Three strictly correlated electrons in a dot of 15 squares

In the continuous plane, the density ρ is constant on unit squares, listed with their lowest corners: A (2,0) 0.4, B (3,0) 0.2, C (4,0) 0.1, D (0,1) 0.1, E (1,1) 0.2, F (2,1) 0.3, G (3,1) 0.3, H (4,1) 0.1, J (1,2) 0.1, K (2,2) 0.2, L (3,2) 0.4, M (4,2) 0.2, P (1,3) 0.1, Q (2,3) 0.1, R (3,4) 0.2. Pairs at distance d repel with w = 1/√(d² + 1). V is the least mean repulsion of any plan, a joint distribution of the 3 positions with density ρ.

Bounds on V are rounded outwards (lower ones down, upper ones up), and the constant κ is rounded up. Gaps come from the printed numbers.

With ∫rρ = (8.8, 5.7) and ∫r²ρ = 43.80, the mean d² of a pair is at most (43.80 − 109.93/3) ≈ 7.16, which would need a fixed centre of mass. As w is falling and convex in d², V ≥ 1.050.

A plan on cell centres becomes a continuous one, with the same distances, when all particles slide together across their cells. This one gives V ≤ 1.221:
probability | cells | d² | repulsion, rounded
0.1 | AGQ | 2, 9, 5 | 0.577 + 0.316 + 0.408 = 1.301
0.1 | AJL | 5, 5, 4 | 0.408 + 0.408 + 0.447 = 1.263
0.2 | AKM | 4, 8, 4 | 0.447 + 0.333 + 0.447 = 1.227
0.1 | BDL | 10, 4, 10 | 0.302 + 0.447 + 0.302 = 1.051
0.1 | BEL | 5, 4, 5 | 0.408 + 0.447 + 0.408 = 1.263
0.1 | CFL | 5, 5, 2 | 0.408 + 0.408 + 0.577 = 1.393
0.1 | EGR | 4, 13, 9 | 0.447 + 0.267 + 0.316 = 1.030
0.1 | FGR | 1, 10, 9 | 0.707 + 0.302 + 0.316 = 1.325
0.1 | FHP | 4, 5, 13 | 0.447 + 0.408 + 0.267 = 1.122

For a lower bound, take any plan and round each coordinate up or down at random, independently and without bias, to a mesh of spacing h. That adds a variance of h²/6 on average, so if w″ ≤ κ the repulsion rises by at most κh²/6 for each pair and axis, or κh² in all. Here w″ peaks at d² = 1.5, and κ = 0.203 suffices. Whatever the plan, each cell's weight goes equally to its corners, giving node occupations m. So for any potential u on the nodes, the rounded plan costs at least the mesh bound, Σmu + min(repulsion − Σu), minimized over all their configurations. For h = 1, with an optimal u rounded:
y = 0, x = 2, 3, 4, 5: m = 0.1, 0.15, 0.075, 0.025; u = 0.202, 0.251, 0.202, 0.092
y = 1, x = 0, 1, 2, 3, 4, 5: m = 0.025, 0.075, 0.225, 0.3, 0.175, 0.05; u = 0.024, 0.186, 0.402, 0.538, 0.394, 0.183
y = 2, x = 0, 1, 2, 3, 4, 5: m = 0.025, 0.1, 0.2, 0.3, 0.25, 0.075; u = 0.044, 0.216, 0.492, 0.661, 0.491, 0.215
y = 3, x = 1, 2, 3, 4, 5: m = 0.05, 0.125, 0.175, 0.15, 0.05; u = 0.154, 0.335, 0.439, 0.334, 0.152
y = 4, x = 1, 2, 3, 4: m = 0.025, 0.05, 0.075, 0.05; u = 0.045, 0.136, 0.196, 0.142
y = 5, x = 3, 4: m = 0.05, 0.05; u = 0.018, 0
Rounded down, Σmu is 1.0928 and the minimum is 0.0287, with particles at (2, 1), (4, 1) and (3, 3).

Finer meshes, with upper bounds from sliding plans across cells of side h (the best of which stands for V in gap/V), give
h | nodes | mesh bound | κh², rounded up | V ≥ | V ≤ | gap/V | time
1 | 27 | 1.121 | 0.203 | 0.918 | 1.221 | 26% | 0.02 s
1/2 | 83 | 1.152 | 0.051 | 1.101 | 1.178 | 6.6% | 0.07 s
1/3 | 169 | 1.159 | 0.023 | 1.136 | 1.171 | 3.0% | 0.4 s
1/4 | 285 | 1.1617 | 0.0127 | 1.1490 | 1.1679 | 1.6% | 2 s

Averages over the finest plan (uncertified):
one electron in | the others' centre | nearest neighbour
A, around (2.5, 0.5) | (3.2, 2.6) | 1.9
B, around (3.5, 0.5) | (2.6, 2.4) | 2.0
C, around (4.5, 0.5) | (2.6, 2.2) | 2.3
D, around (0.5, 1.5) | (3.4, 1.9) | 2.6
E, around (1.5, 1.5) | (3.6, 2.0) | 2.0
F, around (2.5, 1.5) | (3.3, 2.3) | 1.8
G, around (3.5, 1.5) | (2.5, 2.4) | 1.8
H, around (4.5, 1.5) | (2.4, 2.0) | 2.1
J, around (1.5, 2.5) | (3.5, 1.5) | 2.2
K, around (2.5, 2.5) | (3.5, 1.3) | 2.0
L, around (3.5, 2.5) | (2.4, 1.4) | 1.9
M, around (4.5, 2.5) | (2.3, 1.5) | 2.1
P, around (1.5, 3.5) | (3.1, 1.4) | 2.6
Q, around (2.5, 3.5) | (3.2, 1.1) | 2.2
R, around (3.5, 4.5) | (2.9, 1.3) | 2.9